Ising square-lattice fragment of six spins with a uniform cavity mode

With Pauli matrices X, Y, Z, and no cut-off on the quanta, whose energy is the unit,
H = h + a†a + gV(a + a†), g = 0.2,
h = 0.5(X₁ + X₂ + X₃ + X₄ + X₅ + X₆) + 0.25(Z₁Z₂ + Z₂Z₃ + Z₂Z₅ + Z₃Z₄ + Z₄Z₅ + Z₅Z₆),
V = Z₁ + Z₂ + Z₃ + Z₄ + Z₅ + Z₆.
Enclose the lowest energy E.

Bounds are rounded outwards (lower ones down, upper ones up). Gaps come from the printed numbers.

h has the lowest level −3.2024. With |A|² = A†A, dropping |a + gV|² leaves h − 0.04V² ≥ −3.378, where
V² = 6 + 2(Z₁Z₂ + Z₁Z₃ + Z₁Z₄ + Z₁Z₅ + Z₁Z₆ + Z₂Z₃ + Z₂Z₄ + Z₂Z₅ + Z₂Z₆ + Z₃Z₄ + Z₃Z₅ + Z₃Z₆ + Z₄Z₅ + Z₄Z₆ + Z₅Z₆).
The bound ignores the commutators
C = [h, V] = −i(Y₁ + Y₂ + Y₃ + Y₄ + Y₅ + Y₆),
D = [V, C] = −2(X₁ + X₂ + X₃ + X₄ + X₅ + X₆),
C†C = 6 + 2(Y₁Y₂ + Y₁Y₃ + Y₁Y₄ + Y₁Y₅ + Y₁Y₆ + Y₂Y₃ + Y₂Y₄ + Y₂Y₅ + Y₂Y₆ + Y₃Y₄ + Y₃Y₅ + Y₃Y₆ + Y₄Y₅ + Y₄Y₆ + Y₅Y₆).

Eigenstates have ⟨[H, Va]⟩ = ⟨(C − V)a − gV²⟩ = 0. Adding cg times this and its adjoint turns the square into |a + g(1 − c)V − gcC|², and leaves h − g²[(1 + c²)V² − c(1 − c)D + c²C†C]. Its lowest level, a lower bound on E for any c, is at least −3.331 at c = 0.15, −3.324 at 0.2, −3.323 at 0.25, −3.325 at 0.3 and −3.344 at 0.4 (near the best of eleven values tried, 20 ms in all). For c = 0.25 the operator is
h − 0.0425V² + 0.0075D − 0.0025C†C = −0.27 + 0.485(X₁ + X₂ + X₃ + X₄ + X₅ + X₆) − 0.005(Y₁Y₂ + Y₁Y₃ + Y₁Y₄ + Y₁Y₅ + Y₁Y₆ + Y₂Y₃ + Y₂Y₄ + Y₂Y₅ + Y₂Y₆ + Y₃Y₄ + Y₃Y₅ + Y₃Y₆ + Y₄Y₅ + Y₄Y₆ + Y₅Y₆) + 0.165(Z₁Z₂ + Z₂Z₃ + Z₂Z₅ + Z₃Z₄ + Z₄Z₅ + Z₅Z₆) − 0.085(Z₁Z₃ + Z₁Z₄ + Z₁Z₅ + Z₁Z₆ + Z₂Z₄ + Z₂Z₆ + Z₃Z₅ + Z₃Z₆ + Z₄Z₆).

The adiabatic bound works with the coordinate q = (a + a†)/2 instead. The zero-point energy of an oscillator of frequency κ gives a†a ≥ (1 − κ²)q² − (1 − κ)/2, and what is left can be minimized at each q. The lowest level of h + 0.4qV is concave in q, so it lies above its chords, and its slope is at most 2.4 in size. At q = 0, ±0.2, …, ±1.4 it is at least −3.203, −3.221, −3.274, −3.363, −3.486, −3.642, −3.83, −4.049. With κ = 0.65 the worst piece is −3.203 − 0.09q + 0.5775q² − 0.175, at q ≈ 0.078, so E ≥ −3.382. A finer and wider grid gives −3.331 at κ = 0.75, and a coherent state at q = 0 gives E ≤ −3.202.

Ritz gives −3.2674 with 1 quantum, −3.2760 with 2 and −3.277384 with 4. From below, E ≥ x if every 64×64 pivot Fₙ = h + n − x − (n + 1)g²VFₙ₊₁⁻¹V is positive, where a completed square shows Fₙ ≥ n/2 for large n. With that and Ritz at 17 quanta, E is in [−3.2774059, −3.2774058] (70 ms). Relative to the shift from h's level (≈ 0.0750) the gaps are 134% (square), 61% (commutator) and 71% (adiabatic).

uncertified means | h | V² | D | C†C
lowest level at c = 0 | −3.17 | 5.07 | 11.34 | 6.61
at c = 0.25 | −3.18 | 5.01 | 11.30 | 6.66
Ritz state, with ⟨a†a⟩ ≈ 0.046 | −3.14 | 4.63 | 11.05 | 7.94

As g varies, with the lower bounds on the left:
g | square | commutator (c) | adiabatic (κ) | E | coherent state
0.05 | −3.213 | −3.209 (0.25) | −3.210 (0.985) | [−3.207, −3.206] | −3.202
0.1 | −3.242 | −3.229 (0.25) | −3.233 (0.94) | [−3.219, −3.218] | −3.202
0.15 | −3.296 | −3.265 (0.25) | −3.278 (0.85) | [−3.242, −3.241] | −3.202
0.2 | −3.378 | −3.323 (0.25) | −3.331 (0.75) | [−3.278, −3.277] | −3.202
0.3 | −3.717 | −3.603 (0.2) | −3.608 (0.25) | [−3.448, −3.447] | −3.202
0.4 | −5.007 | −4.971 (0.1) | −5.288 (0.05) | [−4.841, −4.840] | −4.798